The third gap of the optical superlattice cos 6x − 1.5 cos 8x

An atom on the infinite line has H = −d²/dx² + V with V = cos 6x − 1.5 cos 8x, of period π, in recoil units. Bound the gap between bands 3 and 4.

Bounds are rounded outwards (lower ones down, upper ones up). Percentages, and bounds on the gap for this V, come from the printed numbers.

V is even, so by Floquet theory gap n lies between the levels aₙ and bₙ that grow out of cos nx and sin nx. Here they are a₃ and b₃, of antiperiod π. Adding the amplitudes gives V ≥ v = −2.5.

a₃ is the second level among cos x, cos 3x, cos 5x, …, where
V cos x = 0.5 cos 5x − 0.25 cos 7x − 0.75 cos 9x
V cos 3x = 0.5 cos 3x − 0.75 cos 5x + 0.5 cos 9x − 0.75 cos 11x
V cos 5x = 0.5 cos x − 0.75 cos 3x + 0.5 cos 11x − 0.75 cos 13x
Twice the mean of f(H − E)g, for f and g up to cos 5x, is the matrix

  [1 − E, 0, 0.5]
  [0, 9.5 − E, −0.75]
  [0.5, −0.75, 25 − E]

At E = 9.464 its pivots in Gaussian elimination (exact in sign) are −8.46, 0.0360 and −0.0595. As two are negative, min–max gives a₃ < 9.464. On the omitted waves H − E ≥ q² + v − E, where q ≥ 7 is the wave number. So the Schur complement is at least the matrix minus Σ uuᵀ/(q² + v − E), with u each wave's column of couplings. For the lower bound take E = 9.455:

omitted | u | denominator
cos 7x | (−0.25, 0, 0) | 49 − 2.5 − 9.455 = 37.045
cos 9x | (−0.75, 0.5, 0) | 81 − 2.5 − 9.455 = 69.045
cos 11x | (0, −0.75, 0.5) | 121 − 2.5 − 9.455 = 109.045
cos 13x | (0, 0, −0.75) | 169 − 2.5 − 9.455 = 157.045

The entries that change are
(1, 1): −8.455 − 0.0625/37.045 − 0.5625/69.045 ≈ −8.464834
(1, 2): 0 + 0.375/69.045 ≈ 0.005431
(2, 2): 0.045 − 0.25/69.045 − 0.5625/109.045 ≈ 0.036221
(2, 3): −0.75 + 0.375/109.045 ≈ −0.746561
(3, 3): 15.545 − 0.25/109.045 − 0.5625/157.045 ≈ 15.539126

The pivots become −8.46, 0.0362 and 0.196. As only one is negative, a₃ ≥ 9.455.

b₃ is the second level among sin x, sin 3x, sin 5x, …, where
V sin x = −0.5 sin 5x + 1.25 sin 7x − 0.75 sin 9x
V sin 3x = −0.5 sin 3x + 0.75 sin 5x + 0.5 sin 9x − 0.75 sin 11x
V sin 5x = −0.5 sin x + 0.75 sin 3x + 0.5 sin 11x − 0.75 sin 13x
Up to sin 5x the matrix is

  [1 − E, 0, −0.5]
  [0, 8.5 − E, 0.75]
  [−0.5, 0.75, 25 − E]

At E = 8.467 its pivots are −7.47, 0.0330 and −0.479. As two are negative, b₃ < 8.467. For the lower bound take E = 8.457:

omitted | u | denominator
sin 7x | (1.25, 0, 0) | 49 − 2.5 − 8.457 = 38.043
sin 9x | (−0.75, 0.5, 0) | 81 − 2.5 − 8.457 = 70.043
sin 11x | (0, −0.75, 0.5) | 121 − 2.5 − 8.457 = 110.043
sin 13x | (0, 0, −0.75) | 169 − 2.5 − 8.457 = 158.043

The entries that change are
(1, 1): −7.457 − 1.5625/38.043 − 0.5625/70.043 ≈ −7.5061027
(1, 2): 0 + 0.375/70.043 ≈ 0.0053539
(2, 2): 0.043 − 0.25/70.043 − 0.5625/110.043 ≈ 0.0343191
(2, 3): 0.75 + 0.375/110.043 ≈ 0.7534078
(3, 3): 16.543 − 0.25/110.043 − 0.5625/158.043 ≈ 16.5371690

The pivots become −7.51, 0.0343 and 0.0484. As only one is negative, b₃ ≥ 8.457.

So 0.988 ≤ a₃ − b₃ ≤ 1.007. With other numbers of waves in each sector:

waves | b₃ | a₃ | uncertainty/gap | time
2 | [8.451, 8.501] | [9.448, 9.501] | 10% | 2 ms
3 | [8.4571, 8.4661] | [9.4554, 9.4639] | 1.8% | 2 ms
4 | [8.4571, 8.4661] | [9.4554, 9.4639] | 1.8% | 2 ms
5 | [8.4572, 8.4627] | [9.4555, 9.4605] | 1.1% | 2 ms
6 | [8.4573413, 8.4573491] | [9.4556868, 9.4556955] | 0.0017% | 3 ms
7 | [8.45734146, 8.45734187] | [9.45568695, 9.45568734] | 8.0×10⁻⁵% | 6 ms

The gap therefore lies in [0.99834508, 0.99834588].

Perturbatively, a₃ − b₃ is about twice the amplitude for scattering from wave number −3 to 3. Keeping only forward steps:
−3 → 3: 0.5
Twice that is about 1.00, which is 1.00 times the true value.

Changing one amplitude:

amplitude of cos 8x | a₃ − b₃
1.5 | [0.998, 0.999]
0 | [0.999, 1.000]
−0.75 | [0.999, 1.000]
−1.5 | [0.998, 0.999]
−3 | [0.993, 0.994]
−4.5 | [0.986, 0.987]